He⁺ in a spherical cavity with a harmonic potential: hypervirial bounds

In atomic units, H = −½∇² − 2/r + 2r² acts in the 3D continuum region r < 1, with ψ = 0 at r = 1. Use moments of the density to locate E, the lowest level with ℓ = 2, and its force on the wall at r = R = 1, meaning −∂E/∂R at fixed potential. Levels are counted within that sector.

Bounds, including intermediate ones, are rounded outwards (lower ones down, upper ones up), and the e at which the search starts is rounded down. Gaps come from the printed numbers.

With r = x and e = 2E, u = r × (radial function) obeys −u″ + Qu = eu, where Q = 6/x² − 4/x + 4x². Let ∫u² dx = 1 and w = u′(1)². For g(0) = 0, the commutator with g∂ + ∂g gives ⟨Dg⟩ = g(1)w, where Dg = ½g‴ + 2(e − Q)g′ − Q′g. So
  g = x: w = 2e + 4⟨1/x⟩ − 16⟨x²⟩
  g = x²: w = 4e⟨x⟩ − 12⟨1/x⟩ + 12 − 24⟨x³⟩
  g = x³: w = 6e⟨x²⟩ − 21 + 20⟨x⟩ − 32⟨x⁴⟩
  g = x⁴: w = 8e⟨x³⟩ − 24⟨x⟩ + 28⟨x²⟩ − 40⟨x⁵⟩
  g = x⁵: w = 10e⟨x⁴⟩ − 18⟨x²⟩ + 36⟨x³⟩ − 48⟨x⁶⟩
  g = x⁶: w = 12e⟨x⁵⟩ + 44⟨x⁴⟩ − 56⟨x⁷⟩
  g = x⁷: w = 14e⟨x⁶⟩ + 33⟨x⁴⟩ + 52⟨x⁵⟩ − 64⟨x⁸⟩
  g = x⁸: w = 16e⟨x⁷⟩ + 84⟨x⁵⟩ + 60⟨x⁶⟩ − 72⟨x⁹⟩
If Dg > 0 inside and g(1) ≤ 0, the two sides have opposite signs, so no level has that e. Dg is linear in e, so checking two energies excludes all between. The windows below are placed knowing the levels, from local-energy bounds.

The term 2r² is at least 0. Removing the wall at r = 1 lowers every level, to the Coulomb level n = 2 + 1 = 3, so E ≥ −2²/(2·3²) ≥ −0.2223. The search therefore starts at e = −1.

g = 4x − 9x² + 5x³ has g(1) = 0 and
  x·Dg = e(8x − 36x² + 30x³) + 124 − 213x + 100x² − 64x³ + 216x⁴ − 160x⁵.
At e = −1 that is 124 − 221x + 136x² − 94x³ + 216x⁴ − 160x⁵, whose coefficients of x^j(1 − x)^(5 − j) are 124, 399, 492, 228, 172, 1.
At e = 13 that is 124 − 109x − 368x² + 326x³ + 216x⁴ − 160x⁵, which stays above 3.1 on 0 < x < 1, coming closest near x = 0.75.
This excludes −1 ≤ e ≤ 13.

g = x − 4x³ + 3x⁴ has g(1) = 0 and
  x·Dg = e(2x − 24x³ + 24x⁴) + 4 + 84x − 152x² + 68x³ + 128x⁵ − 120x⁶.
At e = 13 that is 4 + 110x − 152x² − 244x³ + 312x⁴ + 128x⁵ − 120x⁶, which stays above 3.9 on 0 < x < 1, coming closest near x = 0.
At e = 17 that is 4 + 118x − 152x² − 340x³ + 408x⁴ + 128x⁵ − 120x⁶, which stays above 0.85 on 0 < x < 1, coming closest near x = 0.70.
This excludes 13 ≤ e ≤ 17.

g = x − 7x² + 30x³ − 59x⁴ + 50x⁵ − 15x⁶ has g(1) = 0 and
  x·Dg = e(2x − 28x² + 180x³ − 472x⁴ + 500x⁵ − 180x⁶) + 88 − 714x + 2016x² − 2568x³ + 1968x⁴ − 1620x⁵ + 2360x⁶ − 2400x⁷ + 840x⁸.
At e = 17 that is 88 − 680x + 1540x² + 492x³ − 6056x⁴ + 6880x⁵ − 700x⁶ − 2400x⁷ + 840x⁸, which stays above 2.2 on 0 < x < 1, coming closest near x = 0.33.
At e = 22 that is 88 − 670x + 1400x² + 1392x³ − 8416x⁴ + 9380x⁵ − 1600x⁶ − 2400x⁷ + 840x⁸, which stays above 0.63 on 0 < x < 1, coming closest near x = 0.67.
This excludes 17 ≤ e ≤ 22.

g = x − 15x² + 110x³ − 434x⁴ + 924x⁵ − 1060x⁶ + 617x⁷ − 143x⁸ has g(1) = 0 and
  x·Dg = e(2x − 60x² + 660x³ − 3472x⁴ + 9240x⁵ − 12720x⁶ + 8638x⁷ − 2288x⁸) + 184 − 2490x + 12616x² − 28800x³ + 33624x⁴ − 29799x⁵ + 37432x⁶ − 52932x⁷ + 59360x⁸ − 39488x⁹ + 10296x¹⁰.
At e = 40 that is 184 − 2410x + 10216x² − 2400x³ − 105256x⁴ + 339801x⁵ − 471368x⁶ + 292588x⁷ − 32160x⁸ − 39488x⁹ + 10296x¹⁰, which stays above 0.84 on 0 < x < 1, coming closest near x = 0.75.
At e = 50 that is 184 − 2390x + 9616x² + 4200x³ − 139976x⁴ + 432201x⁵ − 598568x⁶ + 378968x⁷ − 55040x⁸ − 39488x⁹ + 10296x¹⁰, which stays above 0.69 on 0 < x < 1, coming closest near x = 0.45.
This excludes 40 ≤ e ≤ 50.

Local-energy bounds show that the lowest level is the only one between e = 22 and 40, with the next Δ ≈ 47.7 higher. For each degree of g, linear programs extend chains of excluded windows inwards from those two values until the steps become small, each aimed part of the way to the known level and checked exactly. On what is left, any g with g(1) = 1 puts w between the extremes of Dg.
degree | new windows | e ≥ | e ≤ | gap/Δ | w ≥ | w ≤ | seconds
4 | 0 | 22 | 40 | 0.38 | 43 | 82 | 0.06
6 | 2 | 24 | 40 | 0.34 | 47 | 81 | 0.1
8 | 12 | 27.4 | 29.4 | 0.042 | 54.7 | 58.8 | 0.3
10 | 11 | 28.24 | 28.42 | 0.0038 | 56.44 | 56.81 | 0.4
12 | 11 | 28.310 | 28.322 | 2.5e-4 | 56.589 | 56.613 | 0.5
14 | 13 | 28.31641 | 28.31694 | 1.1e-5 | 56.6016 | 56.6028 | 0.8
The best of these give 14.15820 ≤ E ≤ 14.15847, and the force w/(2R³) = w/2 lies between 28.30080 and 28.30140.

The eigenfunction has e ≈ 28.32, ⟨1/x⟩ ≈ 1.679, ⟨x⟩ ≈ 0.6335 and ⟨x²⟩ ≈ 0.4216 (uncertified), so the first relation reads w ≈ 56.64 + 6.72 − 6.75 ≈ 56.6.